Six quantum particles joined as a network of 10 bonds: bounds from springs

Six distinguishable particles of mass 1, except that numbers 5 and 6 have mass 2, move in the three-dimensional continuum at zero total momentum. They are bonded along 12, 13, 16, 23, 24, 26, 34, 35, 45, 56, and H = Σpᵢ²/2mᵢ + Σ_bonds v(r), with ħ = 1. Bound the ground-state energy E for v = ln r and v = r⁶.

Bounds are rounded outwards (lower ones down, upper ones up), and the constants in their formulas in the safe direction. Percentages come from the printed numbers.

If the kinetic energy is at least Σap², with each p conjugate to its bond, then E is at least the sum of the lowest levels e(a) of ap² + v. The naive split divides each particle's 1/2m equally among its bonds. Any springs kr²/2 on the bonds give a split that wastes nothing: if their ground state has ⟨r²⟩ = (3/2)D on a bond, then a = kD²/2 and p = Σₗ⟨rₗ·r⟩pₗ/⟨r²⟩ (optimized Hall–Post). In the tables D, a and e are rounded down in turn, and sums count each bond of a row. For k = 1 the normal modes' z = ω² solve (z − 2)(z − 5)(z³ − 10z² + 30z − 26) = 0, and are 1.52, 2, 3.31, 5, 5.17, so Σω = ΣD ≈ 8.976.
bonds | naive a | D | a
12, 34 | 1/6 + 1/8 = 7/24 | 0.96072 | 0.46149
13, 24 | 1/6 + 1/8 = 7/24 | 0.98456 | 0.48467
16, 45 | 1/6 + 1/12 = 1/4 | 0.87978 | 0.38700
23 | 1/8 + 1/8 = 1/4 | 0.90982 | 0.41388
26, 35 | 1/8 + 1/12 = 5/24 | 0.83311 | 0.34703
56 | 1/12 + 1/12 = 1/6 | 0.74992 | 0.28119

For v = ln r, scaling gives e(a) ≥ 1.04433 + (ln a)/2. The best springs obey k ∝ 1/D, solved by iteration (0.05 s) and rounded.
bond | naive e | e at k = 1 | tuned k | D | a | e
12 (×2) | 0.4282 | 0.6576 | 0.7 | 1.12828 | 0.44555 | 0.6401
13 (×2) | 0.4282 | 0.6821 | 0.67 | 1.16464 | 0.45438 | 0.6499
16 (×2) | 0.3511 | 0.5696 | 0.79 | 0.99650 | 0.39223 | 0.5763
23 | 0.3511 | 0.6032 | 0.74 | 1.06036 | 0.41601 | 0.6058
26 (×2) | 0.2600 | 0.5151 | 0.85 | 0.92539 | 0.36394 | 0.5389
56 | 0.1484 | 0.4099 | 1 | 0.78519 | 0.30826 | 0.4559
Summing over bonds gives E ≥ 3.4345 (naive), 5.8619 (k = 1) and 5.8721 (tuned k). Parabolas α + 0.72 kr²/2 that touch v lie above it, so envelope theory gives Σα + (3/2)Σω ≤ −2.0515 + 11.7867 × √0.72, and E ≤ 7.9499. A Gaussian with variances sD has ⟨H⟩ ≤ 2.9467/s + 5 ln s + 3.7487, so E ≤ 6.1050 at s = 0.589. Write it as exp(−ρ²/4s). Any function of this hyperradius ρ sees at most −0.78579∇² + 10 ln ρ − 9.4508 in 15 dimensions, the operator that reproduces those terms, so E ≤ 6.0501. A sum of 50 Gaussians reaches 5.9786 (12 s).
Thus 5.8721 ≤ E ≤ 5.9786. Relative to ⟨T⟩ = 5, the three splits fall short by 51%, 2.3% and 2.1%, and the envelope misses by 39%. Tuning the springs closes 9% of the gap left at k = 1.

For v = r⁶, scaling gives e(a) ≥ 4.33859 a^(3/4). The best springs obey k ∝ D², solved by iteration (0.04 s) and rounded.
bond | naive e | e at k = 1 | tuned k | D | a | e
12 (×2) | 1.721 | 2.4292 | 0.97 | 0.99244 | 0.47769 | 2.4929
13 (×2) | 1.721 | 2.5201 | 1 | 1.01075 | 0.51080 | 2.6214
16 (×2) | 1.533 | 2.1287 | 0.87 | 0.94013 | 0.38447 | 2.1183
23 | 1.533 | 2.2387 | 0.89 | 0.95146 | 0.40284 | 2.1938
26 (×2) | 1.337 | 1.9616 | 0.8 | 0.90796 | 0.32975 | 1.8879
56 | 1.131 | 1.6753 | 0.71 | 0.85327 | 0.25846 | 1.5726
Summing over bonds gives E ≥ 15.288 (naive), 21.9932 (k = 1) and 22.0074 (tuned k). Parabolas α + 3.71 kr²/2 that touch v lie below it, so envelope theory gives Σα + (3/2)Σω ≥ −8.172 + 12.732 × √3.71, and E ≥ 16.351. A Gaussian with variances sD has ⟨H⟩ ≤ 3.1831/s + 909.49 s³, so E ≤ 22.965 at s = 0.185. Functions of its hyperradius see at most −0.84883∇² + 0.18772 ρ⁶ in 15 dimensions, so E ≤ 22.642. A sum of 50 Gaussians reaches 22.364 (3.4 s).
Thus 22.0074 ≤ E ≤ 22.364. Relative to the best upper bound, the three splits fall short by 32%, 1.7% and 1.6%, and the envelope misses by 27%. Tuning the springs closes 4% of the gap left at k = 1.